Local-energy lower bounds in the S sector of charges −3, −1, +4 with masses 3, 1, 3

Particles 1, 2 and 3 have charges −3, −1, +4 and masses 3, 1, 3, and move in continuous space. With ħ = 1,
H = p₁²/6 + p₂²/2 + p₃²/6 − 12/r₁ − 4/r₂ + 3/r₁₂,
where r₁ and r₂ are measured from particle 3 and p₃ = −p₁ − p₂.
The S sector has L = 0 and even parity. Its continuum starts at E∞ = −108, the 1s energy of the pair (1, 3), whose reduced mass is 1.5. Bound the bottom E₁ of its spectrum from below without knowing any higher level, with gaps relative to the binding energy B = E∞ − E₁.

Bounds and the final range are rounded outwards (lower ends down, upper ends up). Gaps come from the printed numbers.

Barta's inequality. Take φ = exp(−S), which needn't be normalizable. Writing ψ = φf gives ⟨H⟩ = ∫ |φ|² Σᵢ|∇ᵢf|²/(2mᵢ) + ⟨Hφ/φ⟩, so E₁ is at least the infimum of the local energy Hφ/φ = V + Σᵢ(ΔᵢS − |∇ᵢS|²)/(2mᵢ). The poles of the potential V cancel if S's slope in each distance is exactly that pair's reduced mass times its attraction, here 1.5 × 12, 0.75 × 4 and −0.75 × 3. That gives S₀ = 18r₁ + 3r₂ − 2.25r₁₂ and, with θᵢ the angle at particle i,
Hφ/φ = −117.375 + 13.5 cos θ₁ + 6.75 cos θ₂ − 18 cos θ₃.
This is least on a straight line, since a stationary triangle would need all three cosines' coefficients to share a strict sign. With particle 1, 2 or 3 in the middle it is −142.125, −128.625 or −79.125, so E₁ ≥ −142.125. Dropping the repulsion and p₃² gives −224, which is worse. From above, 111 Hylleraas terms give E₁ ≤ −108.43315, which sets the scale B ≈ 0.4332.

Cubic corrections. Take S = S₀ + P/(ℓ² + r₁² + r₂²) with ℓ = 0.1, where the cubic P leaves those slopes unchanged wherever two particles meet. Hφ/φ is concave in P, so the best P solves a convex problem. Its terms were dropped one at a time, always the one least missed on a sample of triangles. The table admits them in the reverse order, and gives the best bound so far:
term added | E₁ ≥ | gap/B
r₂(r₁² − r₁₂²) | −142.125 | 78
r₂² | −139.9 | 73
[r₁r₂(r₁ + r₂ − r₁₂) + r₁₂(r₁² + r₂²)/2] | −136.1 | 64
r₁³ | −117.31 | 20
r₁(r₂² − r₁₂²) | −115.56 | 16
r₂³ | −114.46 | 14
r₁₂³ | −111.82 | 7.8
r₁² | −110.31 | 4.3
r₁₂² | −110.2 | 4.1
r₁₂(r₁² − r₂²) | −110.18 | 4.0
With all the terms, ℓ = 0.3 gives −112.14, ℓ = 0.7 gives −117.84 and ℓ = 2 gives −128.7.

Certificates. Clearing denominators turns Hφ/φ − E into a polynomial of degree 11, and its Bernstein coefficients are checked to be nonnegative on boxes of size and shape that cover all triangles, however large. With P's coefficients rounded, which can cost a little,
P = 0.081r₂² − 3.6r₁³ − 1.6r₂(r₁² − r₁₂²) + 1.2[r₁r₂(r₁ + r₂ − r₁₂) + r₁₂(r₁² + r₂²)/2] proves E₁ ≥ −117.5;
P = 0.362r₁² + 0.185r₂² − 3.62r₁³ − 1.23r₂³ − 0.649r₁₂³ − 1.29r₁(r₂² − r₁₂²) − 2.08r₂(r₁² − r₁₂²) + 2.01[r₁r₂(r₁ + r₂ − r₁₂) + r₁₂(r₁² + r₂²)/2] proves E₁ ≥ −110.36. On a few triangles, the local energy of S₀ compares as follows with that for the last P, whose three parts use the unrounded slopes:
r₁, r₂, r₁₂ | Hφ/φ for S₀ | S's three slopes | V | terms linear in S | quadratic term | Hφ/φ
0.03, 0.06, 0.06 | −112.6 | 18.7, 3.87, −1.32 | −416.7 | 473.4 | −127.4 | −70.7
0.03, 0.06, 0.09 | −79.1 | 18.9, 4.39, −1.25 | −433.3 | 507.4 | −91.6 | −17.5
0.06, 0.03, 0.03 | −128.6 | 18.1, 3.47, −1.73 | −233.33 | 273.70 | −135.23 | −94.86
0.06, 0.09, 0.12 | −97.7 | 17.9, 3.59, −0.574 | −219.4 | 230.4 | −105.8 | −94.8
0.06, 0.3, 0.3 | −111.2 | 17.8, 1.48, 0.680 | −203.333 | 203.587 | −109.645 | −109.391
0.09, 0.12, 0.15 | −103.9 | 16.8, 3.12, −0.194 | −146.67 | 141.92 | −99.96 | −104.71
0.15, 0.06, 0.12 | −118.7 | 15.1, 3.69, −0.685 | −121.7 | 140.7 | −95.6 | −76.6
0.18, 0.24, 0.3 | −103.9 | 15.5, 2.65, 0.422 | −73.33 | 63.82 | −86.84 | −96.35

What holds the cubic bound down at ℓ = 0.1. The dual optimum (uncertified) is a distribution over the triangles where Hφ/φ is least. Each row merges nearby triangles and shows the heaviest:
weight | r₁, r₂, r₁₂
58% | infinitely large, as ≈ 0 : 1.00 : 1.00 (flat)
29% | 0.074, 0.222, 0.255
6% | infinitely large, as 1.00 : 1.00 : ≈ 0 (flat)
4% | 0.040, 0.158, 0.118 (flat)
3% | 0.0648, 0.0670, 0.0022 (flat)
< 1% | all others

Higher degrees. Take S = S₀ + P/(ℓ² + r₁² + r₂²)ⁿ, with P of degree 2n + 1 and ℓ from a coarse scan:
n | coefficients | ℓ | E₁ ≥ | gap/B | seconds
1 | 10 | 0.1 | −110.18 | 4.0 | 1
2 | 40 | 0.1 | −108.5235 | 0.21 | 10
3 | 98 | 0.1 | −108.44298 | 0.023 | 70
So −108.44298 ≤ E₁ ≤ −108.43315. The binding energy lies between 0.43315 and 0.44298.